An electron around a charged core in a spherical shell: local-energy bounds

In effective atomic units, H = −½∇² − 1/r acts in the 3D continuum region 0.5 < r < 1.5, with ψ = 0 on both walls. Bound E, the second level with ℓ = 1, from both sides. Levels are counted within that sector.

Bounds, including intermediate ones, are rounded outwards (lower ones down, upper ones up). Gaps and shortfalls come from the printed numbers.

Since −1/r ≥ −2, and the second level without it is at least 20.99, E ≥ 18.99. Removing the walls at r = 0.5 and 1.5 lowers every level, to the Coulomb level n = 1 + 2 = 3, so E ≥ −1²/(2·3²) ≥ −0.05556. A share 0.077 of the kinetic energy holds −1/r above its level n = 2, −0.125/0.077. The other 0.923 sees the empty cavity, whose second level exceeds 20.99, so E ≥ 0.923·20.99 − 0.125/0.077 ≥ 17.75.

Put r = 0.5 + x and write the radial function as f(x)/r. On 0 < x < 1,
  Hf = [−(1 + 4x + 4x²)f″ + (4 − 8x)f]/(2 + 8x + 8x²).
The boundary conditions are f(0) = 0 and f(1) = 0. Any such f with one simple node and a bounded local energy e = Hf/f is the second eigenfunction of H − e, with eigenvalue 0, so E lies between the extremes of e. The node is put at x = 1/2. For e to stay finite, f needs f″(0) = 0, f″(1) = 0 and f″(1/2) = 0.

Degree 5 allows:
  f = x(1 − x)(1 − 2x)(1 + 3x − 3x²) = x − 10x³ + 15x⁴ − 6x⁵,
  f′ = 1 − 30x² + 60x³ − 30x⁴,
  f″ = −60x + 180x² − 120x³,
  (2 + 8x + 8x²)·Hf = 64x + 52x² − 400x³ − 100x⁴ + 336x⁵ + 48x⁶,
  e = (32 + 122x + 102x² + 12x³)/(1 + 7x + 13x² − 12x⁴).
Expand both polynomials in x^j(1 − x)^(4 − j):
j | numerator | denominator | ratio
0 | 32 | 1 | 32.0
1 | 250 | 11 | 22.7
2 | 660 | 40 | 16.5
3 | 710 | 51 | 13.9
4 | 268 | 9 | 29.8
The denominators are positive, so f has no other zero and e is a weighted mean of the ratios. Rows 3 and 0 prove 13.9 ≤ E ≤ 32.0.

Degree 7 does better:
  f = x(1 − x)(1 − 2x)(1 + 3x + x² − 8x³ + 4x⁴) = x − 6x³ − 5x⁴ + 30x⁵ − 28x⁶ + 8x⁷,
  f′ = 1 − 18x² − 20x³ + 150x⁴ − 168x⁵ + 56x⁶,
  f″ = −36x − 60x² + 600x³ − 840x⁴ + 336x⁵,
  (2 + 8x + 8x²)·Hf = 40x + 196x² − 240x³ − 1292x⁴ + 784x⁵ + 1664x⁶ − 1088x⁷ − 64x⁸,
  e = (20 + 158x + 314x² − 20x³ − 296x⁴ − 16x⁵)/(1 + 7x + 17x² + 8x³ − 24x⁴ − 16x⁵ + 16x⁶).
Expand both polynomials in x^j(1 − x)^(6 − j):
j | numerator | denominator | ratio
0 | 20 | 1 | 20.00
1 | 278 | 13 | 21.38
2 | 1404 | 67 | 20.96
3 | 3216 | 166 | 19.37
4 | 3408 | 187 | 18.22
5 | 1498 | 69 | 21.71
6 | 160 | 9 | 17.78
Rows 6 and 5, rounded outwards, prove 17.77 ≤ E ≤ 21.72. Subdivision sharpens that to 17.77 ≤ E ≤ 20.74, with e least at x = 1.

The next level in the sector is Δ ≈ 24.7 higher. Polynomials that share a numerical solution's node, near x = 0.5041, are fitted to flatten e about its energy. Checked exactly, they give:
degree | lower | upper | gap/Δ | seconds
7 | 19.2 | 20.4 | 0.049 | 0.01
9 | 19.885 | 19.945 | 0.0024 | 0.02
11 | 19.9149 | 19.9160 | 4.5e-5 | 0.03
13 | 19.915463 | 19.915531 | 2.8e-6 | 0.03
16 | 19.9154960 | 19.9154973 | 5.3e-8 | 0.05

At E ≈ 19.92 the eigenfunction's series begins x − 5.97x³ − 2x⁴ + 14.7x⁵, and f begins x − 6x³ − 5x⁴ + 30x⁵. The printed f of degree 7 has ⟨r⟩ ≈ 1.000, against 0.9990 for the eigenfunction (both uncertified). Its bounds are 0.12 Δ apart, while its mean energy is only 1.0e-5 Δ above E (from unrounded values). With the node held at 1/2, the fit of degree 16 gives only 19.45 ≤ E ≤ 20.38, a gap of 0.038 Δ. The comparison bounds fall short of the best upper bound by 0.037 Δ (potential's minimum), 0.81 Δ (free atom) and 0.088 Δ (shared kinetic energy).

Local-energy bounds on the same level with ∂ψ/∂r = −σψ at r = 1.5:
σ | lower | upper
0 | 10.577 | 10.578
0.7 | 11.275 | 11.276
7 | 15.601 | 15.602
∞ (ψ = 0) | 19.915 | 19.916